Lowest energy at 5/2 flux quanta per cell in a rectangular lattice with plane group p2gg

A spinless charge in the infinite plane has H = (−i∇ − A)² + V, with

V = 0.2 C₁ − 0.1 C₂
C₁ = cos x cos y
C₂ = sin x sin 2y

The coordinates are the phases bᵢ·r of the cell's reciprocal basis, so ∇² = ∂x² + 0.5∂y², with energies in units of ħ²b₁²/2m. Reciprocal vectors G = (h, j) have integer entries, and |G|² = h² + 0.5j². Lengths are in units of 1/b₁. The field B = curl A is uniform, and B times the cell's area is 2π × 5/2. Bound the bottom E₀ of the spectrum.

Bounds are rounded outwards (lower ones down, upper ones up) unless marked ≈, and the factors exp(−X/2) and √(1 − exp(−X)) below are rounded up. Percentages come from the printed numbers.

The cell's area is 4π²/√0.5, so B ≈ 0.2813488, and without V the Landau levels are (2n + 1)B. Term by term V ≥ −(0.2×1 + 0.1×1) = −0.3, and subdividing the cell proves V ≥ v = −0.201. Hence E₀ ≥ B + v ≥ 0.0803. By the diamagnetic inequality, E₀ is also at least its value with no field, which plane waves put above −0.0075. To mix the two, let K = (−i∇ − A)² ≥ B and write H = 0.9K + (0.1K + V). The bracket is at least the bottom of −0.1∇² + V, which plane waves put above −0.0634. So E₀ ≥ 0.9B − 0.0634 ≥ 0.1898, better than either.

Let P project on the lowest Landau level. It turns a wave exp(iG·r) into exp(−X/2) times a unitary, with X = |G|²/2B. These are the waves of V and V²:

wave | G² | sum of coefficients' sizes ≤ | X | exp(−X/2) ≤
C₁ | 1.5 | 1 | 2.67 | 0.264
C₂ | 3 | 1 | 5.33 | 0.070
C₃ = cos 2y | 2 | 1 | 3.55 | 0.170
C₄ = cos 2x | 4 | 1 | 7.11 | 0.029
C₅ = sin 2x sin y | 4.5 | 1 | 8.00 | 0.019
C₆ = cos 2x cos 2y | 6 | 1 | 10.7 | 0.005
C₇ = cos 4y | 8 | 1 | 14.2 | 0.001
C₈ = sin 2x sin 3y | 8.5 | 1 | 15.1 | 0.001
C₉ = cos 2x cos 4y | 12 | 1 | 21.3 | 0.001

So ‖PVP‖ ≤ 0.2×0.264 + 0.1×0.07 = 0.0598. Each wave leaks out of the level with amplitude √(1 − exp(−X)), so the squared coupling to higher levels is at most (0.2×0.965 + 0.1×0.998)² ≤ 0.0858. It's also at most ‖PV²P‖, and
V² = 0.0125 + 0.01 C₃ + 0.0075 C₄ − 0.01 C₅ + 0.01 C₆ − 0.0025 C₇ − 0.01 C₈ + 0.0025 C₉
makes that at most 0.0125 + 0.01×0.17 + 0.0075×0.029 + 0.01×0.019 + 0.01×0.005 + 0.0025×0.001 + 0.01×0.001 + 0.0025×0.001 ≤ 0.0147. The two blocks of H are at least B − 0.0598 ≥ 0.22154 and 3B + v ≥ 0.64304. The 2×2 matrix with that diagonal and squared coupling 0.0147 gives E₀ ≥ 0.1891, which is no improvement. From above, the level's Gaussian state damps each wave by exp(−X). Centred at (0, 1)π, where C₁ ≈ −1.00 and C₂ ≈ 0, it gives E₀ ≤ 0.2675.

The unitaries for (1, 0) and (0, 1) commute up to exp(±2πi × 2/5), so they reduce to 5×5 clock and shift matrices, times phases exp(iθ₁) and exp(iθ₂). Now let P keep N levels. At each θ, Ritz's method gives an upper bound. Any E < (2N + 1)B + v is a lower one if no eigenvalue falls below it on subtracting [PV²P − (PVP)²]/[(2N + 1)B + v − E] (Schur). The best state's energy is stationary in θ, so a grid of half-spacing δ misses it by at most ½Σ|V(G)|(|h| + |j|)²δ² ≈ 0.850δ², an allowance that the lower bounds include.

N | (2N + 1)B + v | E₀ ≥ | E₀ ≤ | width/(B − E₀) | allowance for θ | time
1 | 0.64 | 0.2180 | 0.2420 | 53% | 0.00012 | 1.3 s
2 | 1.21 | 0.2313 | 0.2417 | 23% | 0.00012 | 1.9 s
4 | 2.33 | 0.2358 | 0.2386 | 6.2% | 1.3×10⁻⁵ | 3.7 s
8 | 4.58 | 0.23645 | 0.23661 | 0.36% | 1.3×10⁻⁵ | 5.1 s
20 | 11.33 | 0.236472 | 0.236485 | 0.029% | 1.3×10⁻⁵ | 30 s

So 0.236472 ≤ E₀ ≤ 0.236485, and the lattice lowers the energy by between 0.044863 and 0.044877. The lowest level's upper bound alone finds 88% of the proved 0.044863. At other fields:

flux quanta | B | E₀ | B − E₀
0 | 0 | [−0.0075, −0.0074] | [0.0074, 0.0075]
2 | 0.22508 | [0.1820, 0.1821] | [0.0429, 0.0431]
5/2 | 0.2813488 | [0.236472, 0.236485] | [0.044863, 0.044877]
6 | 0.67524 | [0.5895, 0.5897] | [0.0855, 0.0858]